Four electrons in a box with a barrier, in one dimension

Four electrons (ħ = m = 1) move in the continuum between hard walls at x = ±5, in the potential v(x) = χ[0.5, 1.5], where χ is 1 on its interval and 0 elsewhere. They have the softened Coulomb repulsion w(r) = 0.5/√(r² + 0.25). E is the lowest singlet, and E′ the lowest triplet.

Bounds, including those on w, one-electron levels and Onsager's cost, are rounded outwards (lower ones down, upper ones up). Gaps and the percentage recovered come from the printed numbers.

The lowest one-electron levels are:
orbital | free wavenumber | energy to first order in v | certified at least
1 | (1/10)π | 0.049 + 0.180 | 0.122
2 | (1/5)π | 0.197 + 0.071 | 0.269
3 | (3/10)π | 0.444 + 0.073 | 0.508
4 | (2/5)π | 0.790 + 0.161 | 0.973
5 | (1/2)π | 1.234 + 0.036 | 1.265
Dropping w gives E ≥ 2 × 0.122 + 2 × 0.269 = 0.782, and w ≥ w(10) ≥ 0.049 for each of six pairs raises that to 1.076.

Onsager: w is positive definite, so the four electrons with countercharges 0.8, 0.9, 0.8 and 0.8 at −3.25, −1.25, 2 and 3.5 have energy ≥ 0, self-terms included. In place of their repulsion, v gains 0.8w(|x + 3.25|) + 0.9w(|x + 1.25|) + 0.8w(|x − 2|) + 0.8w(|x − 3.5|), at a cost of ½(4 + 0.8² + 0.9² + 0.8² + 0.8²)w(0) + 0.64w(1.5) + 0.72w(2) + 0.72w(3.25) + 0.72w(4.75) + 0.64w(5.25) + 0.64w(6.75) ≤ 4.035. The new levels give E ≥ 2 × 1.123 + 2 × 1.323 − 4.035 = 0.857, recovering 5% of w's effect (about 1.43).

A preliminary trial state gives E ≤ 2.22. Bazley's inequality w ≥ P[P(w + c)⁻¹P]⁻¹P − c holds for any projection P and shift c > 0. If P keeps the orbital products with energy under the cutoff 2.22 + 6c, all others stay at or above 2.22, and a finite matrix gives the bound. Projected singly, the pairs in the orbitals (1,1,2,2), even or odd under exchange, would trade means for harmonic means:
pair | number | ⟨w⟩ | 1/⟨1/(w + 0.1)⟩ − 0.1
(1,1) even | 1 | 0.456 | 0.338
(1,2) odd | 3 | 0.157 − 0.034 ≈ 0.123 | 0.113
(1,2) even | 1 | 0.157 + 0.034 ≈ 0.191 | 0.137
(2,2) even | 1 | 0.506 | 0.353
First order is about 0.782 + 0.456 + 3 × 0.123 + 0.191 + 0.506 ≈ 2.304. The cutoff 2.82 keeps 35 singlets and gives 2.159. The best trial state's main configurations in the first eight orbitals have these uncertified weights.
orbitals | energy | in that matrix's lowest state | in the best trial state
(1,1,2,2) | 2 × 0.122 + 2 × 0.269 = 0.782 | 0.9220 | 0.9059
(2,2,3,3) | 2 × 0.269 + 2 × 0.508 = 1.554 | 0.0193 | 0.0243
(1,2,2,3) | 0.122 + 2 × 0.269 + 0.508 = 1.168 | 0.0256 | 0.0223
(1,2,2,5) | 0.122 + 2 × 0.269 + 1.265 = 1.925 | 0.0049 | 0.0063
(1,2,2,4) | 0.122 + 2 × 0.269 + 0.973 = 1.633 | 0.0036 | 0.0048
(1,1,2,3) | 2 × 0.122 + 0.269 + 0.508 = 1.021 | 0.0020 | 0.0041
(1,1,2,4) | 2 × 0.122 + 0.269 + 0.973 = 1.486 | 0.0048 | 0.0037
all others | – | 0.0178 | 0.0286

Rayleigh–Ritz gives upper bounds, and gaps are relative to w's effect, 1.43.
c | cutoff | states | lower | upper | gap | time
0.1 | 2.82 | 35 | 2.159 | 2.222 | 4.4% | 40 ms
0.3 | 4.02 | 89 | 2.188 | 2.215 | 1.9% | 50 ms
0.7 | 6.42 | 270 | 2.2036 | 2.2107 | 0.50% | 90 ms
1.5 | 11.22 | 966 | 2.2083 | 2.2099 | 0.11% | 0.53 s
At the fixed cutoff 6.42, c = 0.035 gives 2.1945, c = 0.35 gives 2.2008, c = 0.7 gives 2.2036 and c = 0.77 gives only the omitted states' 6.42 − 6 × 0.77 = 1.8. Altogether 2.2083 ≤ E ≤ 2.2099.

The same method encloses the other states.
state | bound without w | main orbitals and weight | lower | upper | minus E
lowest triplet | 1.021 | (1,1,2,3), 75% | 2.4022 | 2.4034 | [0.1923, 0.1951]
lowest quintet | 1.872 | (1,2,3,4), 97% | 2.94768 | 2.94779 | [0.73778, 0.73949]
The ratio of the quintet's excitation energy to the triplet's lies in [3.781, 3.846].

Other repulsions give:
w | E | E′ − E
0.05/√(r² + 0.25) | [0.93532, 0.93547] | [0.23415, 0.23442]
0.125/√(r² + 0.25) | [1.15763, 1.15825] | [0.22656, 0.22766]
0.25/√(r² + 0.25) | [1.5181, 1.5200] | [0.2145, 0.2179]
0.75/√(r² + 0.25) | [2.8570, 2.8613] | [0.1563, 0.1677]